Stretching zero-point energy of 3-chloropropionitrile

Consider the 8 bonds of 3-chloropropionitrile (SMILES N#CCCCl), with the dihedral Cl–C–C–C near 65°, leaving out all other motion: 1 is C–Cl (1.799 Å, a = 1.65 Å⁻¹); 2 is C–C (1.530 Å, a = 1.77 Å⁻¹); 3 is C–C (1.466 Å, a = 1.83 Å⁻¹); 4 is C–N (1.158 Å, a = 2.15 Å⁻¹); 5 is C–H (1.098 Å, a = 1.95 Å⁻¹); 6 is C–H (1.098 Å, a = 1.95 Å⁻¹); 7 is C–H (1.102 Å, a = 1.94 Å⁻¹); 8 is C–H (1.104 Å, a = 1.94 Å⁻¹). With Δrᵢ a bond's extension and aᵢ its Morse parameter, let xᵢ = aᵢΔrᵢ ∈ ℝ, pᵢ = −i∂/∂xᵢ and yᵢ = 1 − exp(−xᵢ). Wilson's kinetic matrix and B3LYP/def2-SVP force constants, rounded and without couplings under 0.4%, give symmetric matrices g and f. In cm⁻¹, H = p·gp + y·fy, with

p·gp = 5.14p₁² + 8.8p₂² + 9.41p₃² + 12.1p₄² + 68.9(p₅² + p₆²) + 68.2(p₇² + p₈²) − 3.1(p₁p₂ + p₂p₈ + p₃p₈ + p₇p₈) − 2.7(p₁p₅ + p₁p₆) − 3.7p₂p₃ − 3.5(p₂p₅ + p₅p₆) − 3.3(p₂p₆ + p₂p₇) − 11p₃p₄ − 3.2p₃p₇,
y·fy = 30400y₁² + 35300y₂² + 39700y₃² + 109000y₄² + 35600(y₅² + y₆²) + 35200y₇² + 34600y₈² + 4500y₁y₂ + 1100(y₁y₅ + y₁y₆ + y₂y₇ + y₂y₈) + 4300y₂y₃ − 690y₂y₄ + 900y₂y₅ + 740y₂y₆ + 1000y₃y₄ + 1600y₃y₇ + 1500y₃y₈ + 320y₅y₆ + 400y₇y₈.

Bound its lowest eigenvalue E. All claims are about this model, not about experiment.

Bounds, including any figure marked "at least", are rounded outwards (lower ones down, upper ones up); within lower bounds, ε and d·η/2 are rounded up, and the bonds' energies down. The percentages below come from the printed numbers.

Uncoupled, each bond would be a Morse oscillator with energy √(gᵢᵢfᵢᵢ) − gᵢᵢ/4, in all 394.007 + 555.151 + 608.857 + 1145.409 + 1548.930 + 1548.930 + 1532.350 + 1519.088 = 8852.722. Since |2gᵢⱼpᵢpⱼ| ≤ ε(gᵢᵢpᵢ² + gⱼⱼpⱼ²) for ε = |gᵢⱼ|/√(gᵢᵢgⱼⱼ), and likewise for f, paying for the cross terms leaves the shares (0.625, 0.293, 0.154, 0.484, 0.83, 0.834, 0.845, 0.851) of the gᵢᵢ and (0.897, 0.811, 0.891, 0.986, 0.965, 0.967, 0.956, 0.957) of the fᵢᵢ. So E ≥ 295.17 + 271.04 + 226.04 + 791.89 + 1387.34 + 1392.1 + 1378.17 + 1371.77 = 7113.52, and with one quantum in bond 3 the next level is at least 7563.43.

Completing a square with any vector field F(x) gives p·gp ≥ div F − F·g⁻¹F. Take F = N(y − η) for a matrix N with diagonal d, so that div F = Σdᵢ(1 − yᵢ), and put η = f⁻¹d/2. What remains is a quadratic form, and

E ≥ tr N − d·η/2 whenever f − Nᵀg⁻¹N ⪰ 0.

For N = diag(284.7, 325.3, 276.5, 806, 1474.1, 1476.2, 1451.7, 1442.7) that matrix has the pivots 13400, 21100, 27600, 24000, 3070, 2190, 2350, 4.15, and E ≥ 7537.2 − 62.85. The choice N = √(gf) makes the matrix vanish. Its trace is half the sum of the harmonic frequencies 746.4, 935.5, 1159.0, 2394.9, 3054.4, 3098.8, 3114.5, 3164.7, which before their rounding is at least 8834.10. It has d = (386.58, 542.44, 563.23, 1127.67, 1565.29, 1565.35, 1548.37, 1535.17) and η = (0.00514, 0.00587, 0.00586, 0.00516, 0.0217, 0.0217, 0.0216, 0.0218), whose unrounded values give d·η/2 ≤ 74.70.

From above, take the product of exp(−bᵢ(1 − mᵢ)xᵢ + bᵢyᵢ), with b = (76.91, 63.34, 64.95, 94.91, 22.73, 22.73, 22.72, 22.52) and means ⟨y⟩ = m = (0.00527, 0.00603, 0.00646, 0.00526, 0.0217, 0.0218, 0.0216, 0.0218). Its energy is 4389.68 (kinetic) + 4389.94 (variances) + 75.20 (m·fm). Ritz's method multiplies it by polynomials in y. Each distance below is to the best opposite bound, 8759.40 or 8759.70, relative to the anharmonic correction 74.70.

method | bound | distance | time
N diagonal | ≥ 7474.35 | 1720% | 60 ms
N on bonds that meet (34 entries) | ≥ 8726.2 | 45% | 70 ms
N full (64 entries) | ≥ 8759.40 | 0.40% | 20 ms
degree 0 (1 function) | ≤ 8854.9 | 128% | 50 ms
degree 2 (45 functions) | ≤ 8766.1 | 9.0% | 60 ms
degree 4 (495 functions) | ≤ 8760.12 | 0.96% | 100 ms
degree 6 (3003 functions) | ≤ 8759.70 | 0.40% | 200 ms

Temple's inequality cannot start, since 7563.43 is 1200 below the trial energy. So 8759.40 ≤ E ≤ 8759.70 for 3-chloropropionitrile, and the uncoupled value is too high by at least 93.

Forcing some entries of N to zero, and maximizing its trace again, shows what the 5 kinds of pair with the largest |NᵢⱼNⱼᵢ| are worth; the loss is the fall in the lower bound. Couplings are relative to the geometric mean of the diagonal, and the correlation of the y's is the Ritz state's.

pairs | bonds | in g | in f | correlation | loss
(3,4) | C–C, C–N | −0.515 | 0.008 | −0.269 | 440
(2,3) | C–C, C–C | −0.203 | 0.057 | −0.143 | 77
(1,2) | C–Cl, C–C | −0.230 | 0.069 | −0.153 | 78
(2,6) | C–C, C–H | −0.067 | 0.010 | −0.034 | 42
(2,5) | C–C, C–H | −0.071 | 0.013 | −0.037 | 43

For other masses, recalculate the full N, and the Ritz value at degree 6 with b and m adapted to the new g. A deuteron on bond 5 makes g₅₅ = 37.12 and 8348.52 ≤ E ≤ 8348.83. A deuteron on bond 6 makes g₆₆ = 37.12 and 8348.65 ≤ E ≤ 8348.96. A deuteron on bond 7 makes g₇₇ = 36.75 and 8352.85 ≤ E ≤ 8353.16. A deuteron on bond 8 makes g₈₈ = 36.75 and 8356.57 ≤ E ≤ 8356.87. These brackets do not decide which site is lowest.

Gaps and ratios use the printed bounds unless stated. Intermediate decimals and uncertified values are each rounded from full precision. The final lower bound is that of the full N, kept to eight decimals.